Two-electron density-matrix bounds for formaldoxime (H₂CNOH), (10e, 8o)

The model geometry is planar Cs, with these bond lengths in Å: C–N 1.26; N–O 1.39; C–H1 1.09; C–H2 1.08; O–H3 0.97. Angles: O–N–C 116°, H1–C–N 124°, H2–C–N 116°, H3–O–N 105°. Dihedrals: O–N–C–H1 0°, H3–O–N–C 180°. H is the Coulomb Hamiltonian of 10 electrons in the 8 natural orbitals of a ¹A′ CASSCF/cc-pVDZ solution, with 7 inner orbitals (7 a′) kept full. This finite model is defined by its integrals in double precision, and its lower bounds say nothing about the continuum.

Orbitals (Cs labels; main atomic weights):
1 (a′): on N; N 2s 62%, N 2p 23%
2 (a″): O 2pπ
3 (a′): σ(C–N); N 2p 56%, C 2p 29%
4 (a′): σ(N–O); O 2p 56%, N 2p 39%
5 (a″): π(C–N); N 2p 50%, C 2p 49%
6 (a″): π*(C–N); C 2p 50%, N 2p 45%
7 (a′): σ*(N–O); N 2p 43%, O 2p 35%
8 (a′): σ*(C–N); C 2p 29%, N 2p 28%, C 2s 23%

The determinant Φ with occupations |22222000⟩ lies at −168.8559 hartree. E is H's lowest singlet eigenvalue, in millihartree (mEh) from there, and −E will be called the correlation energy. How closely does each positivity condition bound E, and what does it forbid?

Energy bounds are rounded outwards (lower ones down, upper ones up). The gaps and percentages that follow come from the printed numbers, and are rounded down where marked ≥.

⟨H⟩ is linear in the one- and two-electron density matrices (the moments), so its minimum under conditions that every state obeys is a lower bound, here certified in interval arithmetic. The minimizing moments are called the optimum. With annihilators a, occupations n = a†a and their total N, ⟨B†B⟩ ≥ 0 for any linear combination B of monomials aa (D), a†a† (Q) or a†a (G). For aaa (T1) or a†aa (T2), the three-electron terms cancel in ⟨B†B + BB†⟩ ≥ 0. The moments are spin-invariant, and obey the sum rules ⟨X(N − 10)⟩ = ⟨XS_z⟩ = 0 for X = 1 or a†a. So the 10 electrons form 15 singlet and 30 triplet pairs, and the 6 holes 6 and 9. The 583 distinct moments fill blocks of these sizes.
operators | A′ | A″
D, Q, spin 0 | 21 | 15
D, Q, spin 1 | 13 | 15
G, spin 0 | 34 | 30
G, spin 1 | 34 | 30
T1, spin 1/2 | 85 | 83
T1, spin 3/2 | 25 | 31
T2, spin 1/2 | 260 | 252
T2, spin 3/2 | 110 | 114

H couples Φ by V = 160 mEh to a function with occupations |22220200⟩ that lies Δ = 740 above it, so those two alone reach about Δ/2 − √(V² + Δ²/4) = −33. Full CI (606 ¹A′ functions) gives a state Ψ with the leading weights |22222000⟩ 0.931, |22220200⟩ 0.029, |22202020⟩ 0.014, |22121101⟩ 0.0092, |21212110⟩ 0.0047, |22022002⟩ 0.0032 and occupations 1.995, 1.994, 1.981, 1.962, 1.928, 0.080, 0.041, 0.020. Ψ proves E ≤ −111.918 and is numerically exact, so a lower bound's gap to that is its own slack. Among cheaper upper bounds, CISD (73 functions) gives −106.4, CISDT (239 functions) gives −107.5 and CISDTQ (464 functions) gives −111.849.

In the ladder, Pauli caps each spin orbital at one electron. An eigenvalue is the least value of a condition's mean square over B with coefficients of norm 1, and the last column has those below −10⁻⁵ of the next two conditions, at each optimum.
conditions | E ≥ | gap | gap over −E | seconds | eigenvalues
D | −8885 | 8773.082 | 7839% | 0.4 | Q −4.0, G −20
D+Pauli | −5735 | 5623.082 | 5024% | 0.3 | Q −1.0, G −7.1
DQ | −454 | 342.082 | 306% | 0.3 | G −0.78, T1 −0.18
DG | −140.6 | 28.682 | 26% | 0.6 | Q −0.058, T1 −0.050
DQG | −121.81 | 9.892 | 8.8% | 0.7 | T1 −0.0039, T2 −0.0064
DQG+T1 | −117.17 | 5.252 | 4.7% | 1.5 | T2 −0.0033
DQG+T2 | −112.305 | 0.387 | 0.35% | 10 | –
DQG+T1+T2 | −112.304 | 0.386 | 0.34% | 10 | –

D alone lets orbital 4 [σ(N–O)] hold 3.97 electrons, and Pauli closes 36% of the D gap.

The D+Pauli optimum violates Q, for example on orbitals 2 [O 2pπ] and 4 [σ(N–O)]. For B = a†₂↑a†₄↓, B†B = (1−n₂↑)(1−n₄↓) = 1 − n₂↑ − n₄↓ + n₂↑n₄↓ has the mean 0.002 in Ψ, but −0.855 in that optimum. In all, Q closes 94% of the D+Pauli gap. Imposing this inequality alone gives E ≥ −5568, or 3.2% of the gain from Q. All of Q on these 2 orbitals gives E ≥ −5186, or 10% of that gain.

The DQ optimum violates G, for example on orbitals 3 [σ(C–N)], 5 [π(C–N)], 6 [π*(C–N)] and 8 [σ*(C–N)]. Take B₁ = a†₆↑a₅↑, B₂ = a†₅↓a₆↓ and B₃ = a†₃↑a₈↑.
rounded mean of | Ψ | DQ
B₁†B₁ = n₅↑(1−n₆↑) = n₅↑ − n₅↑n₆↑ | 0.959 | 0.875
B₂†B₂ = (1−n₅↓)n₆↓ = n₆↓ − n₅↓n₆↓ | 0.035 | 0.078
B₃†B₃ = (1−n₃↑)n₈↑ = n₈↑ − n₃↑n₈↑ | 0.009 | 0.073
B₁†B₂ = a†₅↑a₆↑a†₅↓a₆↓ = a†₅↑a†₅↓a₆↓a₆↑ | −0.168 | −0.281
B₁†B₃ = a†₅↑a₆↑a†₃↑a₈↑ = −a†₃↑a†₅↑a₈↑a₆↑ | −0.036 | −0.269
B₂†B₃ = a†₆↓a₅↓a†₃↑a₈↑ = −a†₃↑a†₆↓a₈↑a₅↓ | 0.009 | −0.003
For B = B₁ + 2B₂ + 2B₃, the last column gives ⟨B†B⟩ = 0.875 + 4×0.078 + 4×0.073 − 4×0.281 − 4×0.269 − 8×0.003 = −0.745, against 0.391 in Ψ. In all, G closes 97% of the DQ gap. Imposing this 3×3 block alone gives E ≥ −432, or 6.6% of the gain from G. All of G on these 4 orbitals gives E ≥ −341, or 34% of that gain.

The DG optimum violates Q, for example on orbitals 1 [on N], 5 [π(C–N)] and 6 [π*(C–N)]. Take B₁ = a†₆↑a†₆↓, B₂ = a†₅↑a†₅↓ and B₃ = a†₁↑a†₁↓.
rounded mean of | Ψ | DG
B₁†B₁ = (1−n₆↑)(1−n₆↓) = 1 − n₆↑ − n₆↓ + n₆↑n₆↓ | 0.952 | 0.939
B₂†B₂ = (1−n₅↑)(1−n₅↓) = 1 − n₅↑ − n₅↓ + n₅↑n₅↓ | 0.030 | 0.034
B₃†B₃ = (1−n₁↑)(1−n₁↓) = 1 − n₁↑ − n₁↓ + n₁↑n₁↓ | 0.002 | 0.003
B₁†B₂ = a₆↓a₆↑a†₅↑a†₅↓ = a†₅↑a†₅↓a₆↓a₆↑ | −0.168 | −0.183
B₁†B₃ = a₆↓a₆↑a†₁↑a†₁↓ = a†₁↑a†₁↓a₆↓a₆↑ | −0.032 | −0.095
B₂†B₃ = a₅↓a₅↑a†₁↑a†₁↓ = a†₁↑a†₁↓a₅↓a₅↑ | 0.006 | −0.003
For B = B₁ + 3B₂ + 3B₃, the last column gives ⟨B†B⟩ = 0.939 + 9×0.034 + 9×0.003 − 6×0.183 − 6×0.095 − 18×0.003 = −0.450, against 0.148 in Ψ. In all, Q closes 66% of the DG gap. Imposing this 3×3 block alone gives E ≥ −138.9, or 9.0% of the gain from Q. All of Q on these 3 orbitals gives E ≥ −138.4, or 12% of that gain.

The DQG optimum violates T1, for example on orbitals 3 [σ(C–N)], 5 [π(C–N)] and 8 [σ*(C–N)]. Take B₁ = a₈↓a₅↑a₃↑ and B₂ = a₈↑a₅↓a₃↑ (braces are anticommutators).
rounded mean of | Ψ | DQG
{B₁†, B₁} = n₃↑n₅↑n₈↓ + (1−n₃↑)(1−n₅↑)(1−n₈↓) = 1 − n₃↑ − n₅↑ − n₈↓ + n₃↑n₅↑ + n₃↑n₈↓ + n₅↑n₈↓ | 0.0037 | 0.0027
{B₂†, B₂} = n₃↑n₅↓n₈↑ + (1−n₃↑)(1−n₅↓)(1−n₈↑) | 0.0014 | 0.0002
{B₁†, B₂} = [n₃↑ + (1−n₃↑)]a†₅↑a†₈↓a₈↑a₅↓ = a†₅↑a†₈↓a₈↑a₅↓ | 0.0013 | 0.0018
In the last column the cross term's size exceeds the Cauchy–Schwarz limit √(0.0027×0.0002) = 0.0007. For B = B₁ − 2B₂, ⟨B†B + BB†⟩ = 0.0027 + 4×0.0002 − 4×0.0018 = −0.0037, against 0.0041 in Ψ. In all, T1 closes 47% of the DQG gap. Imposing this 2×2 block alone gains next to nothing. All of T1 on these 3 orbitals gains next to nothing.

The DQG optimum violates T2, for example on orbitals 4 [σ(N–O)], 5 [π(C–N)], 6 [π*(C–N)] and 7 [σ*(N–O)]. Take B₁ = a†₆↓a₇↑a₅↑ and B₂ = a†₇↓a₇↑a₄↑.
rounded mean of | Ψ | DQG
{B₁†, B₁} = n₅↑(1−n₆↓)n₇↑ + (1−n₅↑)n₆↓(1−n₇↑) = n₆↓ − n₅↑n₆↓ + n₅↑n₇↑ − n₆↓n₇↑ | 0.0466 | 0.0495
{B₂†, B₂} = n₄↑n₇↑(1−n₇↓) + (1−n₄↑)(1−n₇↑)n₇↓ | 0.0015 | 0.0000
{B₁†, B₂} = −[n₇↑ + (1−n₇↑)]a†₅↑a†₇↓a₆↓a₄↑ = −a†₅↑a†₇↓a₆↓a₄↑ | −0.0042 | −0.0085
In the last column B₂ has a mean square of about zero, which by Cauchy–Schwarz leaves no room for such a cross term. For B = B₁ + 4B₂, ⟨B†B + BB†⟩ = 0.0495 + 16×0.0000 − 8×0.0085 = −0.0185, against 0.0370 in Ψ. In all, T2 closes 96% of the DQG gap. Imposing this 2×2 block alone gives E ≥ −121.61, or 2.1% of the gain from T2. All of T2 on these 4 orbitals gives E ≥ −121.47, or 3.6% of that gain.

The DQG+T1 optimum violates T2, for example on orbitals 1 [on N], 5 [π(C–N)], 6 [π*(C–N)] and 7 [σ*(N–O)]. Take B₁ = a†₅↓a₆↓a₁↑ and B₂ = a†₁↓a₇↓a₁↑.
rounded mean of | Ψ | DQG+T1
{B₁†, B₁} = n₁↑(1−n₅↓)n₆↓ + (1−n₁↑)n₅↓(1−n₆↓) = n₅↓ − n₁↑n₅↓ + n₁↑n₆↓ − n₅↓n₆↓ | 0.0356 | 0.0370
{B₂†, B₂} = n₁↑(1−n₁↓)n₇↓ + (1−n₁↑)n₁↓(1−n₇↓) | 0.0009 | 0.0001
{B₁†, B₂} = −[n₁↑ + (1−n₁↑)]a†₁↓a†₆↓a₇↓a₅↓ = −a†₁↓a†₆↓a₇↓a₅↓ | 0.0033 | 0.0042
In the last column the cross term's size exceeds the Cauchy–Schwarz limit √(0.0370×0.0001) = 0.0019. For B = B₁ − 6B₂, ⟨B†B + BB†⟩ = 0.0370 + 36×0.0001 − 12×0.0042 = −0.0098, against 0.0284 in Ψ. In all, T2 closes 93% of the DQG+T1 gap. Imposing this 2×2 block alone gives E ≥ −117.12, or 1.0% of the gain from T2. All of T2 on these 4 orbitals gives E ≥ −117.02, or 3.1% of that gain.

The optima's moments, here and above, are uncertified. In this selection, n with no arrow counts both spins, and S is an orbital's spin.
rounded mean of | Ψ | DQG+T1+T2 | DQG+T1 | DQG | DQ
n₁ | 1.995 | 1.995 | 1.993 | 1.990 | 1.965
n₂ | 1.994 | 1.993 | 1.990 | 1.991 | 1.874
n₃ | 1.981 | 1.980 | 1.979 | 1.978 | 1.854
n₄ | 1.962 | 1.962 | 1.960 | 1.959 | 1.862
n₅ | 1.928 | 1.928 | 1.924 | 1.921 | 1.845
n₆ | 0.080 | 0.080 | 0.088 | 0.095 | 0.251
n₇ | 0.041 | 0.041 | 0.045 | 0.045 | 0.201
n₈ | 0.020 | 0.020 | 0.022 | 0.022 | 0.148
a†₆↑a†₆↓a₅↓a₅↑ | −0.168 | −0.168 | −0.173 | −0.177 | −0.281
a†₇↑a†₇↓a₄↓a₄↑ | −0.120 | −0.121 | −0.123 | −0.126 | −0.255
a†₈↑a†₈↓a₃↓a₃↑ | −0.059 | −0.060 | −0.062 | −0.066 | −0.213
S₃·S₈ | −0.007 | −0.007 | −0.007 | −0.007 | 0.000
S₅·S₆ | −0.006 | −0.006 | −0.006 | −0.006 | −0.001

So −112.304 ≤ E ≤ −111.918. CISD provably holds at least 106.4/121.81 ≥ 87.3% of the correlation energy by DQG, and 106.4/112.304 ≥ 94.7% by DQG+T1+T2.